Rotational levels of ²⁴Mg²⁸Si up to J = 80

For the ³Σ⁻ state of ²⁴Mg²⁸Si, with electron spin ignored, let ρ = r/(2.553 Å) > 0 be the scaled bond length and z = 1 − 1/ρ. At rotational quantum number J, in cm⁻¹,

H_J = 0.2003(−d²/dρ² + J(J + 1)/ρ²) + V, V = 125800z² − 160000z³ − 293000z⁴ − 508000z⁵ + 4500000z⁶.

The constant B = 0.2003 belongs to the reduced mass 12.914 u. V was fitted to CCSD(T)/def2-TZVPP energies from 2.25 to 3.16 Å (rms error 3 cm⁻¹ about its unrounded minimum) and made to keep a single well outside that range; the rounded numbers define H_J.

Bound the lowest eigenvalue E(J) for J ≤ 80, and the rotational constant B₀ = 0.2003⟨1/ρ²⟩ of the J = 0 state. All claims are about this model, not about experiment.

Bounds, including the coefficients of linear ones, the range of B₀'s percentage change and any figure marked "at least", are rounded outwards (lower ones down, upper ones up). Gaps and percentages come from the printed numbers.

By Sturm's theorem V ≥ 74370(z − 0.0005)² − 0.05 for all z < 1. The right side is Kratzer's potential, 74370/ρ² − 148665.6/ρ + 74295.6. Its 1/ρ² term joins the centrifugal one, leaving a Coulomb problem at any J. With g = 74370/0.2003 = 371293.060 and n = ½ + √(g + (J + ½)²),

E(J) ≥ 74370·0.9995²·(1 − g/n²) − 0.05.

At J = 0, n = 609.838420 and E ≥ 121.7; at J = 80, n = 615.132663 and E ≥ 1393.0. The curve 73900z², also under V and with its own g = 368946.580, gives a lower bound β on the next level when n is raised by 1.

Trial functions ρ^p exp(−bρ) have rational moments. For J = 0 take p = 789 and b = 787, so that (1578 − k)⟨zᵏ⁺¹⟩ = (4 − 2k)⟨zᵏ⟩ + k⟨zᵏ⁻¹⟩ and ⟨z⟩ = 0.00253, ⟨z²⟩ = 0.00063733, ⟨z³⟩ = 3.22×10⁻⁶, ⟨z⁴⟩ = 1.21×10⁻⁶, ⟨z⁵⟩ = 5.10×10⁻⁹ and ⟨z⁶⟩ = 3.83×10⁻⁹. The kinetic energy is 0.2003·787²/1577 = 78.668 and ⟨V⟩ = 80.176 − 0.515 − 0.354 − 0.003 + 0.017. The sum ε, rounded up below, is an upper bound, and with the variance σ² Temple's lower bound is ε − σ²/(β − ε).

J | Kratzer's bound | p | b | ε | σ² | β | Temple's bound
0 | 121.7 | 789 | 787 | 157.99 | 40.5 | 363.6 | 157.79
20 | 205.5 | 787.5 | 785 | 241.70 | 41.0 | 447.1 | 241.49
40 | 447.6 | 784 | 780 | 484.19 | 42.5 | 688.3 | 483.97
60 | 845.2 | 781.6 | 775 | 883.58 | 43.2 | 1084.2 | 883.36
80 | 1393.0 | 775.1 | 765 | 1436.72 | 45.8 | 1629.8 | 1436.48

At J = 80 the gap between the bounds, relative to the rotational energy 1279, is 3.4% with Kratzer's curve (200 ms) and 0.019% with Temple's (70 ms, given β). Mixing in the powers ρ^(p−2) to ρ^(p+2) gives [1436.66622, 1436.66645], or 1.8×10⁻⁵% (4 ms, given β, p and b), and with ρ^(p−4) to ρ^(p+4) the gap is 1.6×10⁻⁷% (6 ms). Those nine functions give 157.946051 ≤ E(0) ≤ 157.946052, 241.648846 ≤ E(20) ≤ 241.648847, 484.140644 ≤ E(40) ≤ 484.140645, 883.529462 ≤ E(60) ≤ 883.529463 and 1436.666417 ≤ E(80) ≤ 1436.666419.

H_J is linear in λ = J(J + 1), so E is a minimum of linear functions and concave in λ. It lies above the chord from λ = 0 to 6480, and below the line given by the J = 0 trial function, whose ⟨1/ρ²⟩ is 1574²/(1578·1577). For all 81 values of J at once,

157.946 + 0.197333λ ≤ E(J) ≤ 157.99 + 0.199413λ.

At J = 40 (λ = 1640) this reads 481.57212 ≤ E ≤ 485.02732. The chord loses 2.6 there, against 37 for Kratzer's curve.

B₀ is the slope at λ = 0, so it lies between the slopes of the chords on either side. The operator is just as well defined for the unphysical λ = ±¼. Thirteen functions give E ≥ 157.896194865 at λ = −¼, E ≤ 157.946051791 at 0 and E ≥ 157.995908675 at ¼, so 0.19942753 ≤ B₀ ≤ 0.19942771. Zero-point motion thus changes the rotational constant of ²⁴Mg²⁸Si by −0.4356% to −0.4354%. Dunham's first-order estimate, with ω = 2√(0.2003·125800) and a₁ = −160000/125800 − 2, is B + 3B²(1 + a₁)/ω = 0.1994387, too high by at least 1.0×10⁻⁵.

Concavity also makes the rigid rotor E(0) + B₀λ an upper bound. Its certified excess, beside the usual centrifugal estimate (0.2003²/125800)λ², is:

J | excess | estimate
20 | [0.056766, 0.056845] | 0.056257
40 | [0.86655, 0.86686] | 0.85777
60 | [4.32134, 4.32201] | 4.2721
80 | [13.5700, 13.5712] | 13.392

At J = 80 the estimate is too low by at least 0.17.

Gaps and ratios use the printed bounds unless stated. Intermediate decimals and uncertified values are each rounded from full precision.